A one-dimensional cluster A₄B with contact forces

The real line holds four bosons A of mass 1 and one particle B of mass 9. H = Σpᵢ²/2mᵢ + Σgᵢⱼδ(xᵢ − xⱼ) over ten pairs (ħ = 1), where g(AA) = −1 and g(AB) = −1. Is A₄B stable, and where is the bottom E of its spectrum?

Decimal bounds, including those on the margin of stability, are rounded outwards (lower ones down, upper ones up). Percentages come from the printed bounds.

A pair of reduced mass μ has the cusp exp(−κ|x|), with κ = −μg: κ(AA) = 1 × 1/2 = 1/2 and κ(AB) = 1 × 9/10 = 9/10. So A₂ is bound at −½ × 1/2 × 1 = −1/4 and AB is bound at −½ × 9/10 × 1 = −9/20.

Hall–Post: the internal kinetic energy is the sum of the pairs' relative ones with weights (mᵢ + mⱼ)/13, and each weight divides that pair's energy. That gives E ≥ −6 × (1/4)/(2/13) − 4 × (9/20)/(10/13) = −1209/100 = −12.0900.

Barta: E is at least the least Hψ/ψ of any positive ψ. The product ψ of the ten cusps cancels every δ, and decays in each gap at the rate a = Σκ of the pairs spanning it. With vᵢ = −∂ᵢ ln ψ/mᵢ, the three orderings up to reflection have
ordering | a | v | Hψ/ψ = −Σ½mv² | probability
AAAAB | 12/5, 19/5, 21/5, 18/5 | −12/5, −7/5, −2/5, 3/5, 2/5 | −72/25 − 49/50 − 2/25 − 9/50 − 18/25 = −121/25 | 76/253
AAABA | 12/5, 19/5, 21/5, 12/5 | −12/5, −7/5, −2/5, 1/5, 12/5 | −72/25 − 49/50 − 2/25 − 9/50 − 72/25 = −7 | 114/253
AABAA | 12/5, 19/5, 19/5, 12/5 | −12/5, −7/5, 0, 7/5, 12/5 | −72/25 − 49/50 − 49/50 − 72/25 = −193/25 | 63/253
The least value, in AABAA, proves E ≥ −193/25 = −7.7200. The probabilities go as 1/Πa, halved for AABAA with no separate mirror image, and averaging gives E ≤ −751/115 ≤ −6.5304.

The v need not be a gradient. Squaring ∂ᵢ + mᵢvᵢ proves E ≥ −max Σ½mv² whenever the separation speeds of two neighbours, before and after their exchange, add up to at least −2g: 2 for AA and 2 for AB. The optimum rounds to this, with v reversed and negated in mirror images.
ordering | v | Σ½mv²
AAAAB | −2.7, −1.7, −0.7, 0.3, 0.53 | 6.64405
AAABA | −2.47, −1.47, −0.47, 0.27, 2.04 | 6.6502
AABAA | −2.26, −1.26, 0, 1.26, 2.26 | 6.6952
In AAABA, for instance, AA has 2 × 1 = 2, AB has 0.74 + 1.26 = 2 with AABAA and BA has 1.77 + 0.23 = 2 with AAAAB. Hence E ≥ −6.6952.

For an upper bound, let the rate in a gap depend freely on the two groups that it separates: a = 2.3 for A–A₃B, 4.2 for B–A₄, 3.8 for A₂–A₂B and 4.4 for AB–A₃.
ordering | probability, rounded to sum to 1 | v | Σ½mv² | contacts Σga
AAAAB | 0.2575 | −2.3, −1.5, −0.6, 0.2, 7/15 | 4.950 | −2.3 − 3.8 − 4.4 − 4.2 = −14.7
AAABA | 0.4702 | −2.3, −1.5, −0.6, 7/30, 2.3 | 6.840 | −2.3 − 3.8 − 4.4 − 2.3 = −12.8
AABAA | 0.2723 | −2.3, −1.5, 0, 1.5, 2.3 | 7.540 | −2.3 − 3.8 − 3.8 − 2.3 = −12.2
The unrounded entries give E ≤ −6.5820, and sums of 3, 8 and 24 such functions, with identical particles told apart and then symmetrized, give −6.6111, −6.6186 and −6.6242 (13 s).

Against E ≤ −6.6242, relative gaps are 83% for Hall–Post, 17% for Barta and 0.58% for the unrounded v, whose bound is −6.6627 (10 ms). Uncertified, the optimum's multipliers (and the trial state) give probability 0.487 (0.478) to AAABA, 0.307 (0.289) to AABAA and 0.206 (0.233) to AAAAB, while ⟨δ⟩ is 1.17 (1.16) for AA and 1.57 (1.57) for AB.

The same bound on the fragments gives thresholds of at least −3.5313 for A + A₃B, −5/2 for B + A₄, at least −1.7939 for A₂ + A₂B and −29/20 for AB + A₃. So A₄B is stable, by at least 3.0929, or about 47% of |E|.